BC₂¹⁶⁺ as a scalene triangle: a lower bound from the local energy, built term by term

An electron moves around these fixed nuclei, with positions (x, y, z) in bohr:
  1: charge 5 at (0.14, 0.03, 0)
  2: charge 6 at (−0.08, 0.06, 0)
  3: charge 6 at (0, −0.09, 0)
E is the ground-state energy. In atomic units, without the constant repulsion between the nuclei, H = −∇²/2 + V, where V is the sum over the nuclei of −(charge)/(distance from the nucleus). Write Δ for ∇².
A variational calculation with many Gaussians gives E ≈ −78.74 (computed). The task is to prove a lower bound without a basis set.

Terms that are alike share a coefficient, and are written as sums:
  Σ_A is over nucleus 1
  Σ_B is over nucleus 2
  Σ_C is over nucleus 3
  Σ_K is over the pair (2, 3), 0.17 apart
  Σ_L is over the pair (1, 2), 0.22 apart
  Σ_M is over the pair (1, 3), 0.18 apart
  Σ_T is over the triple (1, 2, 3)
Inside a sum, a, b and d are the electron's distances from the first, second and third nucleus. So |∇a| = 1 and Δa = 2/a, and c = ∇a·∇b is the cosine of the angle between the directions to the two nuclei. Also r² = x² + y² + z².

The local energy of φ = exp(−S) is
  W = Hφ/φ = V + ΔS/2 − |∇S|²/2.
For any state ψ, integration by parts gives ⟨ψ|H − W|ψ⟩ = ∫|∇ψ − ψ∇φ/φ|²/2 ≥ 0, so E ≥ inf W (Barta's inequality). Here S must be finite inside the region. It may have cusps, but no kink across a surface, which would add a delta function to W. W is concave in the coefficients of S, so optimizing them is a convex problem with one constraint for each configuration, and only a few constraints are active. Adding a multiple of f to S changes W at the rate Δf/2 − ∇S·∇f. It can raise the best bound by at most its coefficient times the sum of these rates, weighted by the active constraints' Lagrange multipliers. Limits are for ε → 0⁺. Where W diverges, the constraint is that its leading coefficient is not negative, and the rates are those of that coefficient. The rates use the printed coefficients. Multipliers and optimized values are only computed. The multipliers add up to 1, apart from those where W diverges, and negligible ones are left out. “Proved” means that W ≥ the bound was verified for all configurations by interval arithmetic on boxes, with 1/r as a coordinate far away, and with each pole bounded through its coefficient. Proved bounds are rounded down, and the gaps and their percentages come from the bounds and E as printed.

Start with S = α Σ_A(a) + β Σ_B(a) + γ Σ_C(a), a product of orbitals on all the nuclei. W's poles at the nuclei must not be negative, so α ≥ 5, β ≥ 6 and γ ≥ 6. But far away all the ∇a are parallel, so |∇S|² tends to at least 289, and the best bound is only −289/2. S needs each cusp only near its own nucleus.

Each new term comes from a scan of simple ones, with additive constants sized from the variational calculation. Every candidate in turn is added, with all the coefficients roughly optimized, and one is picked by how close its bound comes to the computed E, with a penalty for a long formula. The other candidates shown are sampled afterwards, favouring those that gain, but leaving out any that beat it or nearly tie. Pairs of the candidates shown are tried too, though some may be skipped. A pair is kept only if it looks clearly better than those tried that include the term picked and have no tiny coefficient. The search also tries dropping a term that it added earlier, or changing any additive constant in it. These tries are reported only when they are adopted.

Round 1. About 320 candidates are tried for a term δf, including these:
  f = ln(0.7 Σ_A(exp(−6a)) + Σ_B(exp(−6a)) + Σ_C(exp(−6a))).
  f = y/(1/200 + r²), Δf = 8r²y/(1/200 + r²)³ − 10y/(1/200 + r²)².
  f = Σ_T(abd/(a + b + d)²).
  f = Σ_L(ln(a² + b²)), Δf = Σ_L(12/(a² + b²) − 4a²/(a² + b²)² − 4b²/(a² + b²)² − 8abc/(a² + b²)²).
  f = y²/√(1/200 + r²), Δf = −7y²/((1/200 + r²)√(1/200 + r²)) + 3r²y²/((1/200 + r²)²√(1/200 + r²)) + 2/√(1/200 + r²).
  f = Σ_A(ln(0.2 + a)), Δf = Σ_A(2/(a(0.2 + a)) − 1/(0.2 + a)²).
With all the coefficients optimized again:
  f | best δ | bound
  ln(0.7 Σ_A(exp(−6a)) + Σ_B(exp(−6a)) + Σ_C(exp(−6a))) | −1.3 | −81.1
  y/(1/200 + r²) | no gain (meaning under about 1% of what is left to gain)
  Σ_T(abd/(a + b + d)²) | 21 | −89.9
  Σ_L(ln(a² + b²)) | no gain
  y²/√(1/200 + r²) | no gain
  Σ_A(ln(0.2 + a)) | 0.20 | −135.5
Keep ln(0.7 Σ_A(exp(−6a)) + Σ_B(exp(−6a)) + Σ_C(exp(−6a))), so that S = α Σ_A(a) + β Σ_B(a) + γ Σ_C(a) + δ ln(0.7 Σ_A(exp(−6a)) + Σ_B(exp(−6a)) + Σ_C(exp(−6a))).
With δ = −1.34, γ = 1.29, β = 1.05 and α = 0.84, E ≥ −81.2 is proved, which leaves a gap of 2.5 to the computed E.
At the optimum, the active constraints are:
  (1) (0.02, −0.03, 0.11), 0.13 from nucleus 3: multiplier 0.71
  (2) (−0.126, 0.09, 0), 0.055 from nucleus 2: multiplier 0.13
  (3) (−0.02, −0.15, 0), 0.063 from nucleus 3: multiplier 0.1
  (4) (0.185, 0.043, 0), 0.047 from nucleus 1: multiplier 0.06

Round 2. About 240 candidates are tried for a term ηf, including these:
  f = Σ_A(√(0.02 + a²)), Δf = Σ_A(3/√(0.02 + a²) − a²/((0.02 + a²)√(0.02 + a²))).
  f = Σ_L(ab/(0.5 + a + b)), Δf = Σ_L(2a/(b(0.5 + a + b)) + 2b/(a(0.5 + a + b)) + 2c/(0.5 + a + b) − 2a(2 + c)/(0.5 + a + b)² − 2b(2 + c)/(0.5 + a + b)² + 4ab(1 + c)/(0.5 + a + b)³).
  f = Σ_L(a/(a + b)), Δf = Σ_L(2/(a(a + b)) − 2(2 + c)/(a + b)² − 2a/(b(a + b)²) + 4a(1 + c)/(a + b)³).
  f = Σ_A(√(0.05 + a²)), Δf = Σ_A(3/√(0.05 + a²) − a²/((0.05 + a²)√(0.05 + a²))).
  f = √(0.05 + r²), Δf = 3/√(0.05 + r²) − r²/((0.05 + r²)√(0.05 + r²)).
  f = Σ_M(ln(a² + b²)), Δf = Σ_M(12/(a² + b²) − 4a²/(a² + b²)² − 4b²/(a² + b²)² − 8abc/(a² + b²)²).
  f = x²/√(1/200 + r²), Δf = −7x²/((1/200 + r²)√(1/200 + r²)) + 3r²x²/((1/200 + r²)²√(1/200 + r²)) + 2/√(1/200 + r²).
With all the coefficients optimized again:
  f | rates at (1), (2), (3), (4) | weighted sum | best η | bound
  Σ_A(√(0.02 + a²)) | 1.7, −5.3, −4.0, 6.3 | 0.50 | 0.21 | −81.10
  Σ_L(ab/(0.5 + a + b)) | −0.12, 2.3, −1.8, 3.3 | 0.23 | 0.62 | −81.08
  Σ_L(a/(a + b)) | 2.0, −9.9, 0.26, 18 | 1.2 | no gain
  Σ_A(√(0.05 + a²)) | 1.7, −4.3, −3.1, 4.2 | 0.59 | 0.34 | −81.04
  √(0.05 + r²) | 1.8, −1.3, −0.92, −2.6 | 0.86 | 2.2 | −79.52
  Σ_M(ln(a² + b²)) | 1.2, −61, −44, −45 | −14 | −0.012 | −81.06
  x²/√(1/200 + r²) | 6.8, −9.0, 5.3, −15 | 3.3 | 0.046 | −81.06
Keep √(0.05 + r²), so that S = α Σ_A(a) + β Σ_B(a) + γ Σ_C(a) + δ ln(0.7 Σ_A(exp(−6a)) + Σ_B(exp(−6a)) + Σ_C(exp(−6a))) + η√(0.05 + r²).
With η = 2.2, δ = −1.56, γ = 0.28, β = −0.04 and α = 0.2, E ≥ −79.55 is proved, which leaves a gap of 0.81.
At the optimum, the active constraints are:
  (1) (0.164, −0.132, 0.002), 0.16 from nucleus 1: multiplier 0.58
  (2) (0.01, −0.01, 0.06), 0.10 from nucleus 3: multiplier 0.28
  (3) (−0.1, −0.06, 0), 0.10 from nucleus 3: multiplier 0.09
  (4) (−0.1, 0.07, 0), 0.022 from nucleus 2: multiplier 0.05

Round 3. About 230 candidates are tried for a term ζf, including these:
  f = ln(Σ_A(exp(−5a)) + Σ_B(exp(−5a)) + 0.03 Σ_C(exp(−5a))).
  f = xy/√(0.05 + r²), Δf = 3r²xy/((0.05 + r²)²√(0.05 + r²)) − 7xy/((0.05 + r²)√(0.05 + r²)).
  f = Σ_B(ln(0.5 + a)), Δf = Σ_B(2/(a(0.5 + a)) − 1/(0.5 + a)²).
  f = ln(Σ_A(exp(−5a)) + Σ_B(exp(−5a)) + 0.1 Σ_C(exp(−5a))).
The rates are left out, because not all their weighted sums are reliable.
With all the coefficients optimized again:
  f | best ζ | bound
  ln(Σ_A(exp(−5a)) + Σ_B(exp(−5a)) + 0.03 Σ_C(exp(−5a))) | −0.067 | −79.41
  xy/√(0.05 + r²) | 0.040 | −79.41
  Σ_B(ln(0.5 + a)) | 0.35 | −79.26
  ln(Σ_A(exp(−5a)) + Σ_B(exp(−5a)) + 0.1 Σ_C(exp(−5a))) | −0.084 | −79.42
Keep Σ_B(ln(0.5 + a)), so that S = α Σ_A(a) + β Σ_B(a) + γ Σ_C(a) + δ ln(0.7 Σ_A(exp(−6a)) + Σ_B(exp(−6a)) + Σ_C(exp(−6a))) + η√(0.05 + r²) + ζ Σ_B(ln(0.5 + a)).
With ζ = 0.36, η = 2.7, δ = −1.55, γ = 0.204, β = −0.685 and α = 0.1, E ≥ −79.28 is proved, which leaves a gap of 0.54.
At the optimum, the active constraints are:
  (1) (0.147, −0.1, 0), 0.13 from nucleus 1: multiplier 0.31
  (2) (0.09, 0.23, 0), 0.21 from nucleus 1: multiplier 0.24
  (3) (0.03, −0.01, 0), 0.085 from nucleus 3: multiplier 0.17
  (4) (−0.076, −0.082, 0), 0.076 from nucleus 3: multiplier 0.14
  (5) (−0.13, 0.07, 0), 0.051 from nucleus 2: multiplier 0.14

Round 4. About 230 candidates are tried for a term κf, including these:
  f = x²y²/(0.02 + r²)², Δf = 2x²/(0.02 + r²)² + 2y²/(0.02 + r²)² − 44x²y²/(0.02 + r²)³ + 24r²x²y²/(0.02 + r²)⁴.
  f = Σ_B(ln(0.05 + a)), Δf = Σ_B(2/(a(0.05 + a)) − 1/(0.05 + a)²).
  f = Σ_L(a/(0.5 + b)), Δf = Σ_L(2/(a(0.5 + b)) − 2a/(b(0.5 + b)²) − 2c/(0.5 + b)² + 2a/(0.5 + b)³).
  f = Σ_K((a − b)²), Δf = Σ_K(12 − 4a/b − 4b/a − 4c).
  f = Σ_M((a − b)²), Δf = Σ_M(12 − 4a/b − 4b/a − 4c).
  f = Σ_L(a/(0.05 + b)), Δf = Σ_L(2/(a(0.05 + b)) − 2a/(b(0.05 + b)²) − 2c/(0.05 + b)² + 2a/(0.05 + b)³).
With all the coefficients optimized again:
  f | rates at (1), (2), (3), (4), (5) | weighted sum | best κ | bound
  x²y²/(0.02 + r²)² | −18, −3.0, 2.1, −14, −11 | −9.4 | −0.0049 | −79.23
  Σ_B(ln(0.05 + a)) | −22, −24, 22, 2.8, 42 | −2.6 | no gain
  Σ_L(a/(0.5 + b)) | 2.7, −4.1, 17, −8.1, −22 | −1.5 | −0.099 | −79.18
  Σ_K((a − b)²) | −0.93, −0.18, 2.1, 1.8, −3.8 | −0.25 | −0.058 | −79.25
  Σ_M((a − b)²) | 1.7, −0.59, 3.4, −3.2, 0.23 | 0.55 | 0.041 | −79.24
  Σ_L(a/(0.05 + b)) | 10, 0.70, 75, −19, −140 | −6.2 | no gain
Keep Σ_L(a/(0.5 + b)), so that S = α Σ_A(a) + β Σ_B(a) + γ Σ_C(a) + δ ln(0.7 Σ_A(exp(−6a)) + Σ_B(exp(−6a)) + Σ_C(exp(−6a))) + η√(0.05 + r²) + ζ Σ_B(ln(0.5 + a)) + κ Σ_L(a/(0.5 + b)).
With κ = −0.1, ζ = 0.24, η = 2.5, δ = −1.516, γ = 0.34, β = −0.42 and α = 0.323, E ≥ −79.2 is proved, which leaves a gap of 0.46.
At the optimum, the active constraints are:
  (1) (0.03, 0.01, 0), 0.10 from nucleus 3: multiplier 0.26
  (2) (0.08, 0.03, 0.21), 0.22 from nucleus 1: multiplier 0.19
  (3) (0.1, 0.21, 0), 0.18 from nucleus 1: multiplier 0.17
  (4) (−0.034, −0.131, 0), 0.053 from nucleus 3: multiplier 0.15
  (5) (0.16, −0.12, 0), 0.15 from nucleus 1: multiplier 0.12
  (6) (−0.121, 0.086, 0), 0.049 from nucleus 2: multiplier 0.11

Round 5. About 220 candidates are tried for a term νf, including these:
  f = xy/√(0.05 + r²).
  f = x/√(1/200 + r²), Δf = 3r²x/((1/200 + r²)²√(1/200 + r²)) − 5x/((1/200 + r²)√(1/200 + r²)).
  f = x/(0.02 + r²)², Δf = 24r²x/(0.02 + r²)⁴ − 20x/(0.02 + r²)³.
  f = Σ_K(a/(a + b)), Δf = Σ_K(2/(a(a + b)) − 2(2 + c)/(a + b)² − 2a/(b(a + b)²) + 4a(1 + c)/(a + b)³).
  f = Σ_K((a − b)⁴), Δf = Σ_K(8(a − b)³/a − 8(a − b)³/b + 24(1 − c)(a − b)²).
  f = xy/√(1/200 + r²), Δf = 3r²xy/((1/200 + r²)²√(1/200 + r²)) − 7xy/((1/200 + r²)√(1/200 + r²)).
With all the coefficients optimized again:
  f | rates at (1), (2), (3), (4), (5), (6) | weighted sum | best ν | bound
  xy/√(0.05 + r²) | −0.44, −0.68, −5.5, −3.9, 6.9, 6.4 | −0.23 | no gain
  x/√(1/200 + r²) | −160, −4.3, −5.6, 30, −23, 44 | −37 | −0.0030 | −79.11
  x/(0.02 + r²)² | −34000, 1200, 1400, 2500, 2200, 560 | −7700 | −0.000013 | −79.12
  Σ_K(a/(a + b)) | −0.35, 0.67, −0.21, −16, 1.2, 17 | −0.39 | no gain
  Σ_K((a − b)⁴) | 0.0037, 0.00031, 0.0065, −0.036, −0.018, −0.25 | −0.033 | −0.97 | −79.17
  xy/√(1/200 + r²) | −3.1, −0.84, −6.6, −7.2, 9.4, 11 | −0.83 | no gain
Keep x/√(1/200 + r²), so that S = α Σ_A(a) + β Σ_B(a) + γ Σ_C(a) + δ ln(0.7 Σ_A(exp(−6a)) + Σ_B(exp(−6a)) + Σ_C(exp(−6a))) + η√(0.05 + r²) + ζ Σ_B(ln(0.5 + a)) + κ Σ_L(a/(0.5 + b)) + νx/√(1/200 + r²).
With ν = −0.003, κ = −0.12, ζ = 0.21, η = 2.5, δ = −1.515, γ = 0.346, β = −0.378 and α = 0.33, E ≥ −79.12 is proved, which leaves a gap of 0.38.

So far, S = 0.33 Σ_A(a) − 0.378 Σ_B(a) + 0.346 Σ_C(a) − 1.515 ln(0.7 Σ_A(exp(−6a)) + Σ_B(exp(−6a)) + Σ_C(exp(−6a))) + 2.5√(0.05 + r²) + 0.21 Σ_B(ln(0.5 + a)) − 0.12 Σ_L(a/(0.5 + b)) − 0.003x/√(0.005 + r²)
gives E ≥ −79.12. The gap is 0.48% of the binding energy, −E.

The search went further. Those steps are left out, as each gained little or was not proved, but they did lead to a better bound. The best one proved is E ≥ −79.08, which leaves a gap of 0.34, and comes from
  S = 0.374 Σ_A(a) − 0.404 Σ_B(a) + 0.366 Σ_C(a) − 1.504 ln(0.7 Σ_A(exp(−6a)) + Σ_B(exp(−6a)) + Σ_C(exp(−6a))) + 2.5√(0.05 + r²) + 0.24 Σ_B(ln(0.5 + a)) − 0.14 Σ_L(a/(0.5 + b)) − 0.003x/√(0.005 + r²) − Σ_M((a − b)⁴).